Two-electron density-matrix bounds for doublet CoN⁺ at 1.8 Å, (11e, 9o)

The bond is stretched from 1.50 to 1.8 Å. H is the Coulomb Hamiltonian of 11 electrons in the 9 natural orbitals of a ²A₁ CASSCF/cc-pVDZ solution, with 11 inner orbitals (7 a₁, 2 b₁, 2 b₂) kept full. This finite model is defined by its integrals in double precision, and its lower bounds say nothing about the continuum.

Orbitals (C2v labels; main atomic weights):
1 (a₂): Co 3dδ
2 (a₁): Co 3dσ
3 (a₁): σ; N 2p 78%, Co 4s 18%
4 (b₁), 5 (b₂): π; Co 3d 60%, N 2p 40%
6 (a₁): Co 3dδ
7 (b₁), 8 (b₂): π*; N 2p 59%, Co 3d 40%
9 (a₁): σ*; Co 4s 62%, N 2p 21%, non-valence 13%

The determinant Φ with occupations |222221000⟩ and unpaired spins up lies at −1435.1230 hartree. E is H's lowest doublet eigenvalue, in millihartree (mEh) from there, and −E will be called the correlation energy. How closely does each positivity condition bound E, and what does it forbid?

Energy bounds are rounded outwards (lower ones down, upper ones up). The gaps and percentages that follow come from the printed numbers, and are rounded down where marked ≥.

⟨H⟩ is linear in the one- and two-electron density matrices (the moments), so its minimum under conditions that every state obeys is a lower bound, here certified in interval arithmetic. The minimizing moments are called the optimum. With annihilators a, occupations n = a†a and their total N, ⟨B†B⟩ ≥ 0 for any linear combination B of monomials aa (D), a†a† (Q) or a†a (G). For aaa (T1) or a†aa (T2), the three-electron terms cancel in ⟨B†B + BB†⟩ ≥ 0. With S_z = S = 1/2, the sum rules are ⟨X(N↑ − 6)⟩ = ⟨X(N↓ − 5)⟩ = ⟨XS₊⟩ = 0 for X = 1 or a†a. They fix 15 ↑↑, 30 ↑↓ and 10 ↓↓ electron pairs, and 3, 12 and 6 hole pairs. The 1,279 distinct moments fill blocks of these sizes.
operators | A₁ | A₂ | B₁ | B₂
D, Q, ΔS_z = 0 | 25 | 16 | 20 | 20
D, Q, ΔS_z = ±1 | 8 | 8 | 10 | 10
G, ΔS_z = 0 | 50 | 32 | 40 | 40
G, ΔS_z = ±1 | 25 | 16 | 20 | 20
T1, ΔS_z = ±1/2 | 80 | 80 | 82 | 82
T1, ΔS_z = ±3/2 | 16 | 24 | 22 | 22
T2, ΔS_z = ±1/2 | 276 | 249 | 264 | 264
T2, ΔS_z = ±3/2 | 80 | 80 | 82 | 82

H couples Φ by V = 269 mEh to a function with occupations |222021200⟩ that lies Δ = 276 above it, so those two alone reach about Δ/2 − √(V² + Δ²/4) = −164. Full CI (1,536 ²A₁ functions) gives a state Ψ with the leading weights |222221000⟩ 0.410, |222021200⟩ 0.090, |222201020⟩ 0.090, |222111110⟩ 0.086, |222121100⟩ 0.078, |222211010⟩ 0.078 and occupations 1.998, 1.986, 1.897, 1.445, 1.445, 1.002, 0.557, 0.557, 0.114. With such a weight, Φ may lie well above the Hartree–Fock determinant, which would make relative gaps look smaller. Another doublet lies only about 5.3 mEh higher, so an optimum may resemble a mixture of states more than Ψ. Ψ proves E ≤ −431.04 and is numerically exact, so a lower bound's gap to that is its own slack. Among cheaper upper bounds, CISD (109 functions) gives −329, CISDT (457 functions) gives −370 and CISDTQ (1,014 functions) gives −421.0, with excitations counted by orbital occupations.

In the ladder, Pauli caps each spin orbital at one electron. An eigenvalue is the least value of a condition's mean square over B with coefficients of norm 1, and the last column has those below −10⁻⁵ of the next two conditions, at each optimum.
conditions | E ≥ | gap | gap over −E | seconds | eigenvalues
D | −10655 | 10223.96 | 2372% | 1.4 | Q −4.4, G −24
D+Pauli | −10306 | 9874.96 | 2291% | 1.4 | Q −1.0, G −8.3
DQ | −3466 | 3034.96 | 704% | 1.4 | G −2.3, T1 −0.50
DG | −546.5 | 115.46 | 27% | 1.6 | Q −0.43, T1 −0.41
DQG | −488.9 | 57.86 | 13% | 1.9 | T1 −0.050, T2 −0.16
DQG+T1 | −473.9 | 42.86 | 9.9% | 3.3 | T2 −0.10
DQG+T2 | −441.87 | 10.83 | 2.5% | 20 | T1 −0.0060
DQG+T1+T2 | −441.30 | 10.26 | 2.4% | 25 | –

D alone lets orbital 6 [Co 3dδ] hold 5.35 electrons, and Pauli closes 3.4% of the D gap.

The D+Pauli optimum violates Q, for example on orbital 6 [Co 3dδ]. For B = a†₆↑a†₆↓, B†B = (1−n₆↑)(1−n₆↓) = 1 − n₆↑ − n₆↓ + n₆↑n₆↓ has the rounded mean 0.000 in Ψ, but −1.000 in that optimum. In all, Q closes 69% of the D+Pauli gap. Imposing this inequality alone gives E ≥ −10253, or 0.8% of the gain from Q.

The DQ optimum violates G, for example on orbitals 4, 5 [π] and 7, 8 [π*]. Take B₁ = a†₅↓a₈↓ and B₂ = a†₄↑a₇↑.
rounded mean of | Ψ | DQ
B₁†B₁ = (1−n₅↓)n₈↓ = n₈↓ − n₅↓n₈↓ | 0.216 | −0.111
B₂†B₂ = (1−n₄↑)n₇↑ = n₇↑ − n₄↑n₇↑ | 0.205 | −0.284
B₁†B₂ = a†₈↓a₅↓a†₄↑a₇↑ = −a†₄↑a†₈↓a₇↑a₅↓ | −0.040 | −0.774
The last column's −0.284 for B₂ is already impossible, and the cross term makes it worse. For B = B₁ + B₂, ⟨B†B⟩ = −0.111 − 0.284 − 2×0.774 = −1.943, against 0.341 in Ψ. In all, G closes 98% of the DQ gap. Imposing this 2×2 block alone gains next to nothing. All of G on these 4 orbitals gives E ≥ −3447, or 0.6% of the gain from G.

Q closes 50% of the DG gap. Its eigenvalue −0.43 at that optimum belongs to B = 0.48 a†₁↑a†₁↓ + 0.46 a†₆↑a†₆↓ + 0.40 a†₂↑a†₂↓ + 0.27 a†₄↑a†₄↓ + 0.27 a†₅↑a†₅↓ + …

The DQG optimum violates T1, for example on orbitals 2 [Co 3dσ], 3 [σ] and 9 [σ*]. For B = a₉↓a₃↓a₂↓ (braces are anticommutators), {B†, B} = n₂↓n₃↓n₉↓ + (1−n₂↓)(1−n₃↓)(1−n₉↓) = 1 − n₂↓ − n₃↓ − n₉↓ + n₂↓n₃↓ + n₂↓n₉↓ + n₃↓n₉↓ has the mean 0.008 in Ψ, but −0.045 in that optimum. In all, T1 closes 26% of the DQG gap. Imposing this inequality alone gives E ≥ −488.2, or 4.7% of the gain from T1. All of T1 on these 3 orbitals gives E ≥ −485.6, or 22% of that gain.

The DQG optimum violates T2, for example on orbitals 4, 5 [π], 6 [Co 3dδ] and 7, 8 [π*]. Take B₁ = a†₆↑a₈↓a₅↓ and B₂ = a†₆↑a₇↓a₄↓.
rounded mean of | Ψ | DQG
{B₁†, B₁} = n₅↓(1−n₆↑)n₈↓ + (1−n₅↓)n₆↑(1−n₈↓) = n₆↑ − n₅↓n₆↑ + n₅↓n₈↓ − n₆↑n₈↓ | 0.033 | −0.003
{B₂†, B₂} = n₄↓(1−n₆↑)n₇↓ + (1−n₄↓)n₆↑(1−n₇↓) | 0.033 | −0.003
{B₁†, B₂} = [(1−n₆↑) + n₆↑]a†₅↓a†₈↓a₇↓a₄↓ = a†₅↓a†₈↓a₇↓a₄↓ | −0.006 | −0.023
The last column's −0.003 for B₁ is already impossible, and the cross term makes it worse. For B = B₁ + B₂, ⟨B†B + BB†⟩ = −0.003 − 0.003 − 2×0.023 = −0.052, against 0.054 in Ψ. In all, T2 closes 81% of the DQG gap. Imposing this 2×2 block alone gains next to nothing. All of T2 on these 5 orbitals gives E ≥ −487.7, or 2.6% of the gain from T2.

The DQG+T1 optimum violates T2, for example on orbitals 2 [Co 3dσ], 3 [σ], 6 [Co 3dδ] and 9 [σ*]. Take B₁ = a†₆↓a₉↑a₆↑, B₂ = a†₂↓a₉↑a₃↑ and B₃ = a†₉↓a₉↑a₃↑.
rounded mean of | Ψ | DQG+T1
{B₁†, B₁} = n₆↑(1−n₆↓)n₉↑ + (1−n₆↑)n₆↓(1−n₉↑) = n₆↓ − n₆↑n₆↓ + n₆↑n₉↑ − n₆↓n₉↑ | 0.1832 | 0.1293
{B₂†, B₂} = (1−n₂↓)n₃↑n₉↑ + n₂↓(1−n₃↑)(1−n₉↑) | 0.0102 | 0.0340
{B₃†, B₃} = n₃↑n₉↑(1−n₉↓) + (1−n₃↑)(1−n₉↑)n₉↓ | 0.0200 | 0.0102
{B₁†, B₂} = [n₉↑ + (1−n₉↑)]a†₂↓a†₆↑a₆↓a₃↑ = a†₂↓a†₆↑a₆↓a₃↑ | 0.0000 | 0.0119
{B₁†, B₃} = −[n₉↑ + (1−n₉↑)]a†₆↑a†₉↓a₆↓a₃↑ = −a†₆↑a†₉↓a₆↓a₃↑ | −0.0402 | −0.0267
{B₂†, B₃} = −[n₃↑n₉↑ − (1−n₃↑)(1−n₉↑)]a†₉↓a₂↓ = (1 − n₃↑ − n₉↑)a†₉↓a₂↓ | 0.0013 | 0.0153
For B = B₁ − 2B₂ + 4B₃, the last column gives ⟨B†B + BB†⟩ = 0.1293 + 4×0.0340 + 16×0.0102 − 4×0.0119 − 8×0.0267 − 16×0.0153 = −0.0775, against 0.2016 in Ψ. In all, T2 closes 76% of the DQG+T1 gap. Imposing this 3×3 block alone gains next to nothing. All of T2 on these 4 orbitals gains next to nothing.

The optima's moments, here and above, are uncertified. In this selection, n with no arrow counts both spins, and S is an orbital's spin.
rounded mean of | Ψ | DQG+T1+T2 | DQG+T1 | DQG | DQ
n₁ | 1.998 | 1.879 | 1.599 | 1.556 | 1.627
n₂ | 1.986 | 1.821 | 1.633 | 1.586 | 1.652
n₃ | 1.897 | 1.844 | 1.758 | 1.774 | 1.223
n₄, n₅ | 1.445 | 1.495 | 1.574 | 1.580 | 1.066
n₆ | 1.002 | 1.169 | 1.341 | 1.394 | 1.000
n₇, n₈ | 0.557 | 0.587 | 0.696 | 0.691 | 1.045
n₉ | 0.114 | 0.123 | 0.128 | 0.149 | 1.277
a†₇↑a†₇↓a₄↓a₄↑ | −0.314 | −0.280 | −0.244 | −0.242 | −0.151
a†₉↑a†₉↓a₃↓a₃↑ | −0.161 | −0.149 | −0.164 | −0.190 | 0.010
a†₉↑a†₉↓a₂↓a₂↑ | −0.029 | −0.039 | −0.059 | −0.073 | −0.063
S₇·S₈ | −0.062 | −0.052 | −0.052 | −0.032 | −0.041
S₄·S₅ | −0.062 | −0.056 | −0.058 | −0.058 | −0.040

So −441.30 ≤ E ≤ −431.04. CISD provably holds at least 329/488.9 ≥ 67.2% of the correlation energy by DQG, and 329/441.30 ≥ 74.5% by DQG+T1+T2.